Bounding an observable with 2-RDM conditions: 8 electrons in 7 orbitals of the molecule C[SiH]=CN with its C1–Si bond stretched to 3.50 Å

The molecule C₂H₇NSi (SMILES C[SiH]=CN, with its heavy atoms numbered from the left), with its C1–Si bond stretched from 1.89 to 3.50 Å. Bond lengths in Å: Si–C3 1.76. We keep 8 electrons in 7 localized RHF/6-31G* orbitals, and freeze the other 32. Filled in the mean field: 1 = σ(Si–C3), 2 = sp(N), 3 = σ(C1–Si), 4 = π(Si–C3). Empty: 5 = π*(Si–C3), 6 = σ*(C1–Si), 7 = σ*(Si–C3).

H = Σ h_pq E_pq + ½ Σ (pq|rs)(E_pq E_rs − δ_qr E_ps), where E_pq = a_p†a_q + b_p†b_q, and a and b annihilate up and down electrons. Our bounds are for this finite model, defined by these rounded integrals, with h_pq = h_qp, (pq|rs) = (qp|rs) = (rs|pq) and all others zero. Repulsion integrals under 12 were replaced by their mean field. All energies are in millihartree.
h11 = −3057, h22 = −2397, h33 = −1776, h44 = −2344, h55 = −2166, h66 = −1667, h77 = −2048, h12 = 19, h13 = −115, h16 = −125, h17 = 178, h23 = −3, h24 = 124, h25 = −20, h26 = −21, h27 = 14, h34 = −1, h36 = 319, h37 = −108, h45 = 258, h56 = 4, h57 = 4, h67 = 170
(11|11) = 630, (11|22) = 258, (11|33) = 218, (11|44) = 419, (11|55) = 407, (11|66) = 232, (11|77) = 492, (22|22) = 678, (22|33) = 123, (22|44) = 238, (22|55) = 276, (22|66) = 131, (22|77) = 230, (33|33) = 351, (33|44) = 210, (33|55) = 211, (33|66) = 349, (33|77) = 237, (44|44) = 364, (44|55) = 362, (44|66) = 213, (44|77) = 367, (55|55) = 385, (55|66) = 214, (55|77) = 372, (66|66) = 376, (66|77) = 241, (77|77) = 437
(14|14) = 55, (15|15) = 22, (16|16) = 17, (17|17) = 100, (25|25) = 31, (35|35) = 14, (36|36) = 134, (37|37) = 16, (45|45) = 108, (47|47) = 23, (57|57) = 25, (67|67) = 21
(11|13) = 15, (11|16) = 54, (11|17) = −84, (11|24) = −13, (11|25) = 28, (11|36) = −73, (11|37) = 35, (11|45) = −80, (11|67) = −52, (22|16) = 23, (22|17) = −37, (22|24) = −16, (22|25) = −101, (22|26) = 21, (22|27) = −14, (22|36) = −28, (22|45) = −65, (22|67) = −17, (33|16) = −24, (33|17) = 24, (33|25) = 19, (33|36) = 14, (33|45) = 39, (44|13) = 14, (44|16) = 26, (44|17) = −33, (44|25) = 25, (44|36) = −65, (44|37) = 19, (44|45) = −48, (44|67) = −29, (55|16) = 27, (55|17) = −53, (55|24) = −13, (55|25) = 20, (55|36) = −66, (55|37) = 14, (55|45) = −66, (55|67) = −28, (66|16) = −24, (66|17) = 18, (66|25) = 17, (66|36) = 48, (66|45) = 30, (77|13) = 14, (77|16) = 34, (77|17) = −53, (77|25) = 27, (77|36) = −78, (77|37) = 17, (77|45) = −42, (77|67) = −32
(13|36) = −22, (14|15) = −16, (14|35) = 13, (14|56) = −12, (14|57) = 32, (15|47) = 17, (16|17) = −25, (16|45) = −23, (17|24) = 15, (17|36) = −13, (17|45) = 77, (17|67) = 20, (24|45) = 23, (34|35) = 12, (35|56) = −12, (36|45) = −17, (37|67) = −15, (45|67) = 21

We want two-sided bounds on A = n5 + n6 + n7, the number of electrons excited into π*(Si–C3), σ*(C1–Si) and σ*(Si–C3), in the lowest singlet. Which conditions matter for it? The variational 2-RDM (two-electron reduced density matrix) lower bound, or bootstrap, is a semidefinite program. Its unknowns are the one- and two-body moments (expectation values), and it minimizes ⟨H⟩ under conditions that the true state meets. The moments that it finds, the minimizer, need not be those of any state. They can be taken real, and averaged over spin rotations. We start with the sum rules ⟨N⟩ = 8, ⟨E_pq N⟩ = 8⟨E_pq⟩ and ⟨S²⟩ = 0, and with ⟨O†O⟩ ≥ 0 for every O that removes two electrons (the P condition), adds two (Q) or moves one (G). To bound A, we minimize ⟨A⟩ or ⟨−A⟩ instead, with the ceiling ⟨H⟩ ≤ −11470.42, which is just above the energy of the trial state. At each step we try further conditions, going on to larger ones, up to a limit, if none gains much. We shortlist them by their results, and from that list keep the cheapest that narrows the range at least two thirds as much as the best. Tables also give the gain in the energy bound.

For orbital 1, say, α1 = a1†a1, β1 = b1†b1, α1′ = 1 − α1, n1 = E11, m1 = 2 − n1, S1 is its spin, and z1, s1 and d1 project on zero, single and double occupation. A configuration lists the number of electrons in each orbital. We compare with a trial state, here the lowest singlet eigenvector, at −11470.431. Its main configurations, with their weights rounded down, are 2222000 81.1%, 2202020 12.3%, 2220200 3.3%, 1221101 0.82%, 2200220 0.50%, 1212020 0.35%. Numbers are computed in floating point unless they are called proved. Proved bounds are rounded outwards. Unproved energies and gains can be off by 1 in their last digit, as we round them so that they add up. Working uses the printed numbers, an expectation value given without working uses the unrounded moments, and a 0 may be a small number rounded.

The trial state has ⟨A⟩ = 0.3904. Adding λA to H, made Hermitian, would change its energy by λ⟨A⟩ − ½χλ² to second order, with χ = 3.25 per hartree. So actual states with a small extra energy g can shift ⟨A⟩ by about √(2χg). P, Q and G bound the energy by −11475.714, which is g = 5.294 below the ceiling, and that suggests a range of ±0.1855. Diagonalizing H + λA for all λ shows that actual singlet states within that g shift it by −0.1645 and +0.2055 at most.

Step 1. The range is 0.2515 to 0.6699, a width of 0.4184. We always look at the end that is further from the trial state's value. Here that is the upper end, the minimizer of ⟨−A⟩. We show a few of the moments, rounded, in units of 10⁻⁴. We mostly pick ones that differ a lot from the trial state's, or that A or a test below depends on.
moment | meaning | trial state | minimizer
d7 | σ*(Si–C3) doubly occupied | 39 | 107
n5 | electrons in π*(Si–C3) | 955 | 1594
n6 | electrons in σ*(C1–Si) | 2760 | 4813
n7 | electrons in σ*(Si–C3) | 189 | 292
m3n6 | holes in σ(C1–Si) times electrons in σ*(C1–Si) | 5348 | 7912
m4n5 | holes in π(Si–C3) times electrons in π*(Si–C3) | 1720 | 2965
E63 | an electron from σ(C1–Si) to σ*(C1–Si) | 338 | −19
Against the trial state, the minimizer changes the terms of H that move no electrons by +51.69. Among the others, it saves most on moving an electron from σ(C1–Si) to σ*(C1–Si) (−9.65), then a pair from π(Si–C3) to π*(Si–C3) (−6.39), then a pair from σ(C1–Si) to σ*(C1–Si) (−5.89).
With K = n5 + n6 + n7 electrons excited, ⟨K(K − 1)⟩/⟨K⟩ would be 1 for double excitations alone. It is 1.16 in the trial state and 1.51 in the minimizer, whose excitations come in larger bunches.

To find the numbered tests, we scan thousands of simple inequalities at the minimizer, and pick a few that it breaks, favouring short ones with a large estimated gain. For contrast, we sometimes add one that it meets.

(1) X = α6 + β6 + β7 − α3′ − β3′ takes integer values, so X(X − 1) ≥ 0.
⟨½X(X − 1)⟩ = ⟨α3′ + β3′ + α3′β3′ − α3′α6 − β3′α6 − α3′β6 − β3′β6 − α3′β7 − β3′β7 + α6β6 + α6β7 + β6β7⟩ = 1990 + 1990 + 1809 − 1988 − 1968 − 1968 − 1988 − 82 − 81 + 2020 + 50 + 72 = −144, which is impossible. The trial state gives 13.6.

(2) X = m2 + m4 − n5, or 4 less the electrons in sp(N), π(Si–C3) and π*(Si–C3), takes integer values, so X² ≥ X.
⟨X⟩ = ⟨m2 + m4 − n5⟩ = 88 + 2249 − 1594 = 743
⟨X²⟩ = ⟨m2 + m4 + n5 + 2 z2 + 2 z4 + 2 d5 + 2 m2m4 − 2 m2n5 − 2 m4n5⟩ = 88 + 2249 + 1594 + 2(13) + 2(635) + 2(672) + 2(27) − 2(119) − 2(2965) = 457
⟨½X(X − 1)⟩ = ½(457) − ½(743) = −143, which is impossible. The trial state gives 16.1.

(3) The spin of σ*(Si–C3) can't pair fully with σ(Si–C3) and π*(Si–C3) at once. They have spin j ≤ 1, and its product with a spin ½ is at least −(j + 1)/2. So S7·(S1 + S5) ≥ −s7.
⟨s7 + S1·S7 + S5·S7⟩ = 79 + (−53) + (−70) = −44, which is impossible. The trial state gives 10.5.

(4) Let T = S5 + S6 + S7, the spin of π*(Si–C3), σ*(C1–Si) and σ*(Si–C3), and X = s6 − s5 − s7. If just 6 is singly occupied, X = 1 and a spin is left over, so T² ≥ ¾. Otherwise X ≤ 0. So T² ≥ ¾X.
⟨T² − ¾X⟩ = ⟨(3/2) s5 + (3/2) s7 + 2 S5·S6 + 2 S5·S7 + 2 S6·S7⟩ = (3/2)(250) + (3/2)(79) + 2(−157) + 2(−70) + 2(32) = 103.5, so it holds. The trial state gives 251.

Erdahl's T1 condition is ⟨O†O + OO†⟩ ≥ 0 for any sum O of products of three annihilators. The three-body terms cancel. T2 is like T1, but for products of a creator followed by two annihilators. Braces limit O to some orbitals. Three sets in braces give the orbitals for each of O's three factors. Doublet or quartet limits O to that spin. We can ask that a few orbitals have a positive reduced density matrix, with only the electron numbers and spins that the other orbitals can complete. Its higher moments are new unknowns, shared with any other condition on those orbitals. The Brillouin conditions are ⟨[H, E_pq]⟩ = 0, which holds in any eigenstate.
A condition's cost is its number of Lagrange multipliers: one for an equation or inequality, and r(r + 1)/2 for each spin block with r rows, which makes 3724 for P, Q and G.
To search for good orbitals for a type of condition, we estimate the gains of many choices for the end that we look at, solve with up to three of the most promising, and list the best for that end. Other candidates may just take the orbitals of a numbered test. In all we solve with 21 conditions, and list 11. From a long list like this one we also drop some at random, but never the best of all for that end.
condition | cost | energy gain | least ⟨A⟩ | greatest ⟨A⟩ | width
(1) alone | 1 | 0.133 | 0.2520 | 0.6586 | 0.4066
(4) alone | 1 | 0.000 | 0.2515 | 0.6699 | 0.4184
(3) alone | 1 | 0.128 | 0.2523 | 0.6640 | 0.4117
Brillouin conditions | 21 | 0.000 | 0.2517 | 0.6696 | 0.4179
(2) for every choice of orbitals | 35 | 0.078 | 0.2517 | 0.6624 | 0.4107
density matrix of {2,4,5} | 105 | 0.089 | 0.2517 | 0.6608 | 0.4091
(3) for every choice of orbitals | 105 | 0.128 | 0.2523 | 0.6640 | 0.4117
(1) for every choice of orbitals | 105 | 0.134 | 0.2520 | 0.6586 | 0.4066
T1 on {3,5}{3,4,6}{4,5,6} | 181 | 0.691 | 0.2560 | 0.6262 | 0.3702
T1 on {1,3,6,7} | 220 | 1.057 | 0.2617 | 0.6243 | 0.3626
quartet T2 on {4,5,7}†{1,5,6,7}{3,5,6,7} | 465 | 0.997 | 0.2590 | 0.6196 | 0.3606
The Brillouin conditions close 0% of the energy gap, and under 1% of the range. We keep T1 on {3,5}{3,4,6}{4,5,6}.

Step 2. We look at the upper end, the minimizer of ⟨−A⟩.
moment | meaning | trial state | minimizer
d7 | σ*(Si–C3) doubly occupied | 39 | 109
n5 | electrons in π*(Si–C3) | 955 | 1466
n6 | electrons in σ*(C1–Si) | 2760 | 4511
n7 | electrons in σ*(Si–C3) | 189 | 284
E63² | a pair from σ(C1–Si) to σ*(C1–Si) | −6706 | −7448
⟨K(K − 1)⟩/⟨K⟩ is 1.38, against 1.16 in the trial state.

(5) The spin of π*(Si–C3) can couple to σ*(Si–C3) only while that holds one electron, and S5·S7 is −¾ in a singlet and ¼ in a triplet. So S5·S7 ≥ −¾ s7.
⟨¾ s7 + S5·S7⟩ = ¾(67) + (−70) = −19.75, which is impossible. The trial state gives 37.

(6) The spin of σ*(Si–C3) can't pair fully with σ(Si–C3), sp(N) and π*(Si–C3) at once. They have spin j ≤ 3/2. So S7·(S1 + S2 + S5) ≥ −(5/4) s7.
⟨(5/4) s7 + S1·S7 + S2·S7 + S5·S7⟩ = (5/4)(67) + (−47) + 2 + (−70) ≈ −31, which is impossible. The trial state gives 38.

We solve with 15 conditions, and list 8.
condition | cost | energy gain | least ⟨A⟩ | greatest ⟨A⟩ | width
(6) alone | 1 | 0.043 | 0.2561 | 0.6237 | 0.3676
Brillouin conditions | 21 | 0.009 | 0.2564 | 0.6254 | 0.3690
(5) for every choice of orbitals | 42 | 0.015 | 0.2560 | 0.6244 | 0.3684
T2 on {1,5,7} | 423 | 0.161 | 0.2573 | 0.6198 | 0.3625
T2 on {4,5,7}†{1,7}{1,3,5} | 681 | 0.402 | 0.2596 | 0.6094 | 0.3498
quartet T2 on {1,3,5,7}†{1,4,5,7}{3,4,5,7} | 820 | 0.565 | 0.2630 | 0.6038 | 0.3408
T1 on {1,3,5,6,7} | 875 | 1.232 | 0.2709 | 0.5798 | 0.3089
density matrix of {1,2,5,7} | 902 | 0.398 | 0.2601 | 0.6110 | 0.3509
We keep T1 on {1,3,5,6,7}.

Step 3. We look at the upper end, the minimizer of ⟨−A⟩.
moment | meaning | trial state | minimizer
d7 | σ*(Si–C3) doubly occupied | 39 | 80
n5 | electrons in π*(Si–C3) | 955 | 1384
n6 | electrons in σ*(C1–Si) | 2760 | 4161
n7 | electrons in σ*(Si–C3) | 189 | 253
m4n7 | holes in π(Si–C3) times electrons in σ*(Si–C3) | 136 | 257
⟨K(K − 1)⟩/⟨K⟩ is 1.34, against 1.16 in the trial state.

(7) W = S1·S7 − 3 S4·S7 vanishes unless σ*(Si–C3) has an unpaired electron. If only orbital 1 has one too, W ≥ −¾, and if only 4 has, W ≥ −¾. If both have, W is −½ in the quartet and ½ ± ½√13 in the doublets. So, rounding down, W ≥ −(11/8) s7.
⟨(11/8) s7 + S1·S7 − 3 S4·S7⟩ = (11/8)(93) + (−58) − 3(44) ≈ −62, which is impossible. The trial state gives 25.2.

(8) This tests the amplitude for moving two electrons from σ(Si–C3) and π(Si–C3) to π*(Si–C3) and σ*(C1–Si) with the T1 operators u = a1a4a7, v = a3a4a7 and w = a5a6a7, writing (u,v) for ⟨u†v + vu†⟩.
(u,u) = ⟨α1α4α7 + α1′α4′α7′⟩ = ⟨α7 + α1′α4′ − α1′α7 − α4′α7⟩ = 127 + 42 − 112 − 50 = 7
(v,v) = ⟨α3α4α7 + α3′α4′α7′⟩ = ⟨α7 + α3′α4′ − α3′α7 − α4′α7⟩ = 127 + 174 − 44 − 50 = 207
(w,w) = ⟨α5α6α7 + α5′α6′α7′⟩ = ⟨1 − α5 − α6 − α7 + α5α6 + α5α7 + α6α7⟩ = 10000 − 692 − 2080 − 127 + 197 + 40 + 44 = 7382
(u,v) = ⟨−a3†a1α4′ + a3†a1α7⟩ = −53 + 10 = −43
(u,w) = ⟨a5†a6†a4a1⟩ = −254
(v,w) = ⟨a5†a6†a4a3⟩ = −185
For O = 20u + 5v + w, (O,O) = 400(7) + 25(207) + 7382 + 200(−43) + 40(−254) + 10(−185) = −5253, which is impossible. The trial state gives 6011.

T2′ extends T2 by letting each of its two squares add its own single annihilators, on any of the same orbitals, to O.
We solve with 20 conditions, and list 10.
condition | cost | energy gain | least ⟨A⟩ | greatest ⟨A⟩ | width
(7) alone | 1 | 0.103 | 0.2727 | 0.5770 | 0.3043
Brillouin conditions | 21 | 0.003 | 0.2711 | 0.5795 | 0.3084
T1 on {7}{4,6}{1,3,5} | 99 | 0.189 | 0.2736 | 0.5733 | 0.2997
density matrices of {1,4,7}, {3,4,7}, {4,5,7} and {4,6,7} | 420 | 0.192 | 0.2745 | 0.5747 | 0.3002
quartet T1 | 630 | 0.496 | 0.2775 | 0.5586 | 0.2811
T2 on {1,5,7}†{5,7}{1,4,5,6} | 1266 | 0.311 | 0.2767 | 0.5703 | 0.2936
density matrices of {1,4,5,7} and {4,5,6,7} | 1804 | 0.722 | 0.2829 | 0.5542 | 0.2713
T1 on {1,3,4,5,6,7} | 2695 | 1.302 | 0.2935 | 0.5311 | 0.2376
T2′ on {1,4,5,7} | 2928 | 0.332 | 0.2773 | 0.5695 | 0.2922
quartet T2 on {1,2,4,5,6,7}†{1,4,5,7}{3,4,5,6,7} | 3570 | 1.183 | 0.2924 | 0.5402 | 0.2478
We keep T1 on {1,3,4,5,6,7}.

Step 4. We look at the upper end, the minimizer of ⟨−A⟩.
moment | meaning | trial state | minimizer
m3 | holes in σ(C1–Si) | 2693 | 3614
n5 | electrons in π*(Si–C3) | 955 | 1297
n6 | electrons in σ*(C1–Si) | 2760 | 3778
n7 | electrons in σ*(Si–C3) | 189 | 237
E63² | a pair from σ(C1–Si) to σ*(C1–Si) | −6706 | −7473

We solve with 26 conditions, and list 10.
condition | cost | energy gain | least ⟨A⟩ | greatest ⟨A⟩ | width
Brillouin conditions | 21 | 0.011 | 0.2938 | 0.5304 | 0.2366
T2′ on {2,4,7} | 606 | 0.004 | 0.2936 | 0.5310 | 0.2374
T2′ on {4,5,7}†{1,6}{5,7} | 673 | 0.011 | 0.2937 | 0.5309 | 0.2372
T1 on {2,5,6,7}{1,2,4,5,6}{1,2,4,5,6} | 2226 | 0.070 | 0.2946 | 0.5276 | 0.2330
T1 on {1,2,4,5,6,7} | 2695 | 0.085 | 0.2949 | 0.5269 | 0.2320
T2′ on {1,3,5,6} | 2928 | 0.020 | 0.2937 | 0.5300 | 0.2363
quartet T2 on {1,2,4,5,6}†{1,2,4,5,6,7}{2,3,4,5,6,7} | 5565 | 0.244 | 0.2987 | 0.5220 | 0.2233
all of T1 | 6958 | 0.344 | 0.3001 | 0.5152 | 0.2151
T2 on {1,2,3,5,6,7}†{4,5,7}{1,4,5,6,7} | 9486 | 0.225 | 0.2984 | 0.5235 | 0.2251
T2′ on {1,3,4,5,6,7}†{1,3,5}{4,5,6,7} | 13536 | 0.398 | 0.3016 | 0.5140 | 0.2124
We keep all of T1.

Step 5. We look at the upper end, the minimizer of ⟨−A⟩.
moment | meaning | trial state | minimizer
m3 | holes in σ(C1–Si) | 2693 | 3538
n5 | electrons in π*(Si–C3) | 955 | 1242
n6 | electrons in σ*(C1–Si) | 2760 | 3679
n7 | electrons in σ*(Si–C3) | 189 | 231
E63² | a pair from σ(C1–Si) to σ*(C1–Si) | −6706 | −7426

The stability condition is ⟨[O†, [H, O]]⟩ ≥ 0 for every combination O of the E_pq, which keeps N and S and so can't lower the energy.
We solve with 11 conditions, and list 8.
condition | cost | energy gain | least ⟨A⟩ | greatest ⟨A⟩ | width
Brillouin conditions | 21 | 0.000 | 0.3002 | 0.5150 | 0.2148
quartet T1 | 630 | 0.000 | 0.3001 | 0.5152 | 0.2151
density matrix of {1,3,6,7} | 902 | 0.166 | 0.3040 | 0.5085 | 0.2045
stability condition | 1225 | 0.000 | 0.3001 | 0.5152 | 0.2151
density matrices of {1,3,5,6} and {1,3,6,7} | 1804 | 0.252 | 0.3056 | 0.5041 | 0.1985
T1 on {1,2,3,4,5,6} | 2695 | 0.000 | 0.3001 | 0.5152 | 0.2151
T2 on {1,3,5,6,7}†{1,3,6}{1,3,6,7} | 3315 | 0.005 | 0.3002 | 0.5150 | 0.2148
T2 on {1,3,4,5,6,7}†{6,7}{1,3,4,5,6} | 8040 | 0.057 | 0.3016 | 0.5132 | 0.2116
We keep the density matrices of {1,3,5,6} and {1,3,6,7}.

Step 6. We look at the upper end, the minimizer of ⟨−A⟩.
moment | meaning | trial state | minimizer
m3 | holes in σ(C1–Si) | 2693 | 3470
n5 | electrons in π*(Si–C3) | 955 | 1212
n6 | electrons in σ*(C1–Si) | 2760 | 3606
n7 | electrons in σ*(Si–C3) | 189 | 223
E63² | a pair from σ(C1–Si) to σ*(C1–Si) | −6706 | −7369

We solve with 10 conditions, and list 6.
condition | cost | energy gain | least ⟨A⟩ | greatest ⟨A⟩ | width
Brillouin conditions | 21 | 0.001 | 0.3057 | 0.5039 | 0.1982
density matrices of {1,2,3}, {1,2,4}, {1,2,5} and {2,4,6} | 420 | 0.004 | 0.3058 | 0.5041 | 0.1983
T2′ on {2,4,6} | 606 | 0.002 | 0.3057 | 0.5041 | 0.1984
stability condition | 1225 | 0.000 | 0.3056 | 0.5041 | 0.1985
T1 on {1,2,3,4,5,6} | 2695 | 0.000 | 0.3056 | 0.5041 | 0.1985
T2′ on {1,4,5,6,7}†{4,5,7}{1,3,5,6,7} | 11983 | 0.263 | 0.3123 | 0.4915 | 0.1792
We keep T2′ on {1,4,5,6,7}†{4,5,7}{1,3,5,6,7}.

For comparison, we add whole conditions to P, Q and G in place of ours.
condition | cost | energy gap | width | width with the Brillouin conditions too
all of T1 | 6958 | 1.714 | 0.2151 | 0.2148
all of T2′ | 74781 | 0.230 | 0.0797 | 0.0796

For the conditions that we kept, the Lagrange multipliers write A and −A as constants plus terms with nonnegative expectation values (sum-of-squares certificates, too long to print). Rounding them and the trial state, checking in exact arithmetic and rounding the result outwards proves 0.3122 ≤ ⟨A⟩ ≤ 0.4915.